Spectral gap of a quantum graph with 14 vertices and 22 wires

The wires are AJ, BC, BE, CD, CL, DI, DJ, EF, EH, FI, GH, HJ, HK, JL, KL, KN of length 1; AB, AM, CI, DL, FG, GI of length 3. The Hamiltonian is −d²/dx², with ψ continuous and outgoing slopes that add up to zero at each vertex, so λ₁ = 0. Bound the gap λ₂. Does an extra wire raise it or lower it?

Bounds are rounded outwards (lower ones down, upper ones up). Percentages and ratios come from the printed bounds.

Cutting AM or KN disconnects the graph, so rearrangement compares it only with an interval of the same length 34 (Nicaise): λ₂ ≥ π²/1156 ≥ 0.00853.

From above, take ψ linear on each wire, with A = 4, B = 0, C = −1, D = −1, E = −1, F = −2, G = −2, H = −1, I = −2, J = 0, K = −1, L = −1, M = 11, N = −1.

wire | ℓ | ∫ψ′² | ∫ψ | ∫ψ²
AB | 3 | 16/3 | 6 | 16
AJ | 1 | 16 | 2 | 16/3
AM | 3 | 49/3 | 45/2 | 181
BC | 1 | 1 | −1/2 | 1/3
BE | 1 | 1 | −1/2 | 1/3
CD | 1 | 0 | −1 | 1
CI | 3 | 1/3 | −9/2 | 7
CL | 1 | 0 | −1 | 1
DI | 1 | 1 | −3/2 | 7/3
DJ | 1 | 1 | −1/2 | 1/3
DL | 3 | 0 | −3 | 3
EF | 1 | 1 | −3/2 | 7/3
EH | 1 | 0 | −1 | 1
FG | 3 | 0 | −6 | 12
FI | 1 | 0 | −2 | 4
GH | 1 | 1 | −3/2 | 7/3
GI | 3 | 0 | −6 | 12
HJ | 1 | 1 | −1/2 | 1/3
HK | 1 | 0 | −1 | 1
JL | 1 | 1 | −1/2 | 1/3
KL | 1 | 0 | −1 | 1
KN | 1 | 0 | −1 | 1
all | 34 | 46 | −4 | 255

With its mean removed, λ₂ ≤ 46/(255 − (−4)²/34) = 782/4327 ≤ 0.1808.

On all such functions, ∫ψ′² − 0.15∫ψ² has the diagonal (1.317, 2.083, 3.033, 3.033, 2.85, 2.083, 1.317, 3.8, 2.267, 3.8, 2.85, 3.033, 0.1833, 0.95) and the off-diagonals −1.025 for ℓ = 1 and −0.4083 for ℓ = 3. Of its pivots 1.32, 1.96, 2.50, 2.61, 2.18, 1.60, 1.21, 2.09, −0.089, 20.9, 3.04, 4.52, 0.061, 0.540, one is negative, so these functions' gap exceeds 0.15. The rest of a general ψ vanishes at the vertices, adds its energy without a cross term, and costs at least π²/9. By Cauchy–Schwarz, 1/λ₂ ≤ 1/0.15 + 9/π², so λ₂ ≥ 0.1319. Dividing the wires into equal elements, the same two arguments give:

length | nodes | lower | upper | width/upper | time
1 | 26 | 0.1581 | 0.1608 | 1.7% | 9 ms
1/2 | 60 | 0.15854 | 0.15919 | 0.41% | 4 ms
1/4 | 128 | 0.15863 | 0.15880 | 0.11% | 20 ms
1/8 | 264 | 0.158651 | 0.158692 | 0.026% | 80 ms

On a wire of length ℓ, a solution of energy k² is fixed by its end values, which allows an exact count. The number of levels below k² is Σ⌊kℓ/π⌋ plus the number of negative Gaussian pivots of the vertex matrix with diagonal Σ cot kℓ and off-diagonals −1/sin kℓ.

Here every kℓ is below π, so only the pivots count.

k | pivots, A to N | count
0.39832 | 3.17, 4.78, 6.13, 6.44, 5.37, 3.91, 2.87, 4.91, −1.23, 15.5, 7.16, 9.09, 0.013, 0.00012 | 1
0.39833 | 3.17, 4.78, 6.13, 6.44, 5.37, 3.91, 2.87, 4.91, −1.23, 15.5, 7.16, 9.09, 0.013, −0.0057 | 2

The count alone gives 0.1586588 ≤ λ₂ ≤ 0.1586668, and its lower bound is 19 times the first one.

An extra wire adds both a connection and some length. The same count is repeated for four of the 91 pairs of vertices, starting where the trial ψ differs most.

added | ℓ | trial ψ at its vertices | new λ₂ ≥ | new λ₂ ≤ | change of midpoint
FM | 1 | −2, 11 | 0.32704 | 0.32705 | +106%
FM | 3 | −2, 11 | 0.21196 | 0.21197 | +34%
FM | 8 | −2, 11 | 0.086205 | 0.086206 | −46%
BG | 1 | 0, −2 | 0.16268 | 0.16269 | +2.5%
BG | 3 | 0, −2 | 0.15897 | 0.15898 | +0.20%
BG | 8 | 0, −2 | 0.13112 | 0.13113 | −17%
FL | 1 | −2, −1 | 0.16019 | 0.16020 | +0.97%
FL | 3 | −2, −1 | 0.15722 | 0.15723 | −0.91%
FL | 8 | −2, −1 | 0.13402 | 0.13403 | −16%
EH | 1 | −1, −1 | 0.15808 | 0.15809 | −0.36%
EH | 3 | −1, −1 | 0.15663 | 0.15664 | −1.3%
EH | 8 | −1, −1 | 0.13187 | 0.13188 | −17%

Among these, the largest rise is 106%, for FM of length 1, and the largest fall is 46%, for FM of length 8.